Bounds from closed walks for the Hubbard model on a chain with four-rings and five sites per cell at n = 1

Spin-½ electrons move on an infinite one-dimensional lattice with sites A, B, C, D and E in each cell. Each cell's bonds, with the far end's cell offset in brackets, are of three types:
  α: A–C, A–D, B–C, B–D
  β: C–E, D–E
  γ: E–E(1)
Coordination numbers are 2 for A and B, 3 for C and D, and 4 for E.

  H = −Σ_bonds t T_ij + Σ_sites U d_i,

with T_ij = Σ_σ (c†_iσ c_jσ + h.c.), n_i = n_i↑ + n_i↓ and d_i = n_i↑ n_i↓. Here t = 1 and U = 3. There is n = 1 electron per site, and e is the ground-state energy per site. What do closed walks prove about e and ⟨d⟩?

Bounds are rounded outwards (lower ones down, upper ones up). Gaps come from the printed bounds, as does the percentage after “at least”, which is rounded down.

The Langer–Mattis bound. The lattice is bipartite, so averaging over particle–hole conjugation makes every ⟨n_iσ⟩ = ½. Then b_iσ = (2n_i,−σ − 1)c_iσ has {b, b†} = 1 and ⟨{c, b†}⟩ = 0, so c and b obey Pauli's principle as two orbitals would. Since d = (c†b + b†c)/4 + n_σ/2, H is quadratic in them apart from U/4 per site, and a level ε of the hopping matrix gives the block [[ε, 0.375], [0.375, 0]] for each spin. Filling the negative levels gives
  e ≥ 0.75 − avg √(ε² + 0.5625),
where avg is the mean over that matrix's spectrum. The Fermi sea in a staggered magnetic field ±Δ has ⟨d_i⟩ = ¼ − m_i², m_i being its staggered shift of ⟨n_i↑⟩. With |U|m² ≥ 2Δm − Δ²/|U|,
  e ≤ 0.75 + Δ²/3 − avg √(ε² + Δ²).

At wave number k the levels solve ε⁵ + (2 cos k)ε⁴ − 6ε³ − (8 cos k)ε² = 0. Let w count the walks of j steps to each site. Then Σw², averaged over the start, is M_2j = avg ε^2j.
  From A (and likewise B), by j:
    1: 1 on C, D. Σw² = 2.
    2: 2 on A, B, E. Σw² = 12.
    3: 6 on C, D; 2 on E(−1), E(1). Σw² = 80.
    4: 16 on E; 12 on A, B; 2 on E(−2), C(−1), D(−1), C(1), D(1), E(2). Σw² = 568.
    5: 40 on C, D; 22 on E(−1), E(1); 4 on A(−1), B(−1), A(1), B(1); 2 on E(−3), C(−2), D(−2), C(2), D(2), E(3). Σw² = 4256.
    6: 124 on E; 80 on A, B; 30 on C(−1), D(−1), C(1), D(1); 28 on E(−2), E(2); 4 on A(−2), B(−2), A(2), B(2); 2 on E(−4), C(−3), D(−3), C(3), D(3), E(4). Σw² = 33432.
  From C (and likewise D), by j:
    1: 1 on A, B, E. Σw² = 3.
    2: 3 on C, D; 1 on E(−1), E(1). Σw² = 20.
    3: 8 on E; 6 on A, B; 1 on E(−2), C(−1), D(−1), C(1), D(1), E(2). Σw² = 142.
    4: 20 on C, D; 11 on E(−1), E(1); 2 on A(−1), B(−1), A(1), B(1); 1 on E(−3), C(−2), D(−2), C(2), D(2), E(3). Σw² = 1064.
    5: 62 on E; 40 on A, B; 15 on C(−1), D(−1), C(1), D(1); 14 on E(−2), E(2); 2 on A(−2), B(−2), A(2), B(2); 1 on E(−4), C(−3), D(−3), C(3), D(3), E(4). Σw² = 8358.
    6: 142 on C, D; 106 on E(−1), E(1); 30 on 4 sites; 18 on 4 sites; 17 on E(−3), E(3); 2 on 4 sites; 1 on 6 sites. Σw² = 68296.
  From E, by j:
    1: 1 on E(−1), C, D, E(1). Σw² = 4.
    2: 4 on E; 2 on A, B; 1 on E(−2), C(−1), D(−1), C(1), D(1), E(2). Σw² = 30.
    3: 8 on C, D; 7 on E(−1), E(1); 2 on A(−1), B(−1), A(1), B(1); 1 on E(−3), C(−2), D(−2), C(2), D(2), E(3). Σw² = 248.
    4: 30 on E; 16 on A, B; 11 on C(−1), D(−1), C(1), D(1); 10 on E(−2), E(2); 2 on A(−2), B(−2), A(2), B(2); 1 on E(−4), C(−3), D(−3), C(3), D(3), E(4). Σw² = 2118.
    5: 62 on 4 sites; 22 on 4 sites; 14 on 4 sites; 13 on E(−3), E(3); 2 on 4 sites; 1 on 6 sites. Σw² = 18456.
Carried on to j = 6, this gives M_2 = (2 × 2 + 2 × 3 + 4)/5 = 2.8, M_4 = (2 × 12 + 2 × 20 + 30)/5 = 18.8, M_6 = (2 × 80 + 2 × 142 + 248)/5 = 138.4, M_8 = (2 × 568 + 2 × 1064 + 2118)/5 = 1076.4, M_10 = 8736.8 and M_12 = 73340.

In x = ε², the square root has negative even derivatives and positive odd ones. So Gauss's quadrature overestimates its mean, and Radau's, with an extra node at x = 0, underestimates it.
  One Gauss node, at M_2: e ≥ 0.75 − √(2.8 + 0.5625) ≥ −1.0838.
  One Radau node, at M_4/M_2 = 47/7 with weight M_2²/M_4 = 98/235, and Δ = 1.1: 0.75 + 121/300 − (137/235) × 1.1 − (98/235)√(47/7 + 1.21) gives e ≤ −0.6618.
More nodes are zeros of the orthogonal polynomials P_(j+1) = εP_j − a_j P_(j−1), with a_j = 2.8, 137/35, 1065/959, 124439/29181, ≈2.2551, ≈1.7684. Numbers marked ≈ are rounded from exact fractions, which the later steps use. An equation with ≈ has rounded coefficients, and the nodes solve the exact one. Each sum is of weight × square root, and its bound is certified from unrounded values.
  Gauss, to M_6: 137x² − 1072x + 426 = 0 at 0.41992 and 7.40489; 0.65926 × 0.99117 + 0.34074 × 2.82266 ≈ 1.61523, so e ≥ −0.8653.
  Radau, to M_8, Δ = 1.09: 213x² − 2575x + 6761 = 0 at 3.85476 and 8.23444; 0.52587 × 1.09000 + 0.25212 × 2.24563 + 0.22201 × 3.06962 ≈ 1.82085, so e ≤ −0.6748.
  Gauss, to M_10: 17777x³ − 254998x² + 877957x − 124654 = 0 at 0.14830, 5.33747 and 8.85849; 0.58261 × 0.84309 + 0.27942 × 2.42899 + 0.13797 × 3.06936 ≈ 1.59338, so e ≥ −0.8434.
  Radau, to M_12, Δ = 1.08: x³ − 16.113x² + 70.765x − 63.143 ≈ 0 at 1.19175, 5.82495 and 9.09591; 0.46747 × 1.08000 + 0.14300 × 1.53563 + 0.27930 × 2.64412 + 0.11023 × 3.20348 ≈ 1.81609, so e ≤ −0.6772.
Walks of 16 steps give −0.8406 ≤ e ≤ −0.6774, and of 24 or 32 steps give −0.8393 ≤ e ≤ −0.6774, in <0.1 s. By Radau's rule the lower formula is at most −0.8392.

Anderson's bound instead spreads one cell of H − μN over equivalent terms of an operator h on the sites A0 B0 C0 D0 E0 E1, numbered from 1, and takes its lowest level over all particle numbers. Sites are named by position, so B1 is site B of cell 1. The best weights, at μ = 1.5, round to
  h = −4(T_13 + T_14 + T_23 + T_24)/4 − 2(T_35 + T_45)/2 − T_56 + 6(d_1 + d_2)/2 + 6(d_3 + d_4)/2 + 3.23 d_5 − 0.23 d_6 − 3(n_1 + n_2)/2 − 3(n_3 + n_4)/2 − 1.61 n_5 + 0.11 n_6.
With 0, 1, 2, … electrons the lowest levels are about 0.00, −4.02, −7.61, −9.19, −10.26, −11.21, −11.857, −11.22, −10.27, −9.20, −7.61, −4.02, 0.00. The proved minimum gives e ≥ [−11.8572 + 1.5 × 5]/5 ≥ −0.8715.
Below, U varies, and the best bounds' gap is relative to |upper bound|.
U | Langer–Mattis | cluster | upper bound | gap
0.75 | −1.0760 | −1.1876 | −1.0275 | 4.7%
1.5 | −0.9861 | −1.0675 | −0.8937 | 10%
3 | −0.8393 | −0.8715 | −0.6774 | 24%
6 | −0.6316 | −0.6069 | −0.4217 | 44%
12 | −0.4033 | −0.3538 | −0.2271 | 56%
The cluster is better at U = 6 and 12. At large U the two formulas tend to −5.6/|U| and −2.8/|U|.

At U = 3, a matrix-product state of bond dimension 100 improves the upper bound to −0.7277, so at least 31% of the gap between the two 32-step bounds lies on the upper side. Thus −0.8393 ≤ e ≤ −0.7277. The lower bound comes from walks of 32 steps, by a separate certificate that is not shown. Since e is concave in U with slope ⟨d⟩, the chord to U = 12 gives ⟨d⟩ ≥ (−0.3538 + 0.7277)/9 ≥ 0.041, and that to U = 0.75 gives ⟨d⟩ ≤ (−0.7277 + 1.0760)/2.25 ≤ 0.155. Uncertified, the lower formula's slope is 0.086, and the best trial state has 0.107.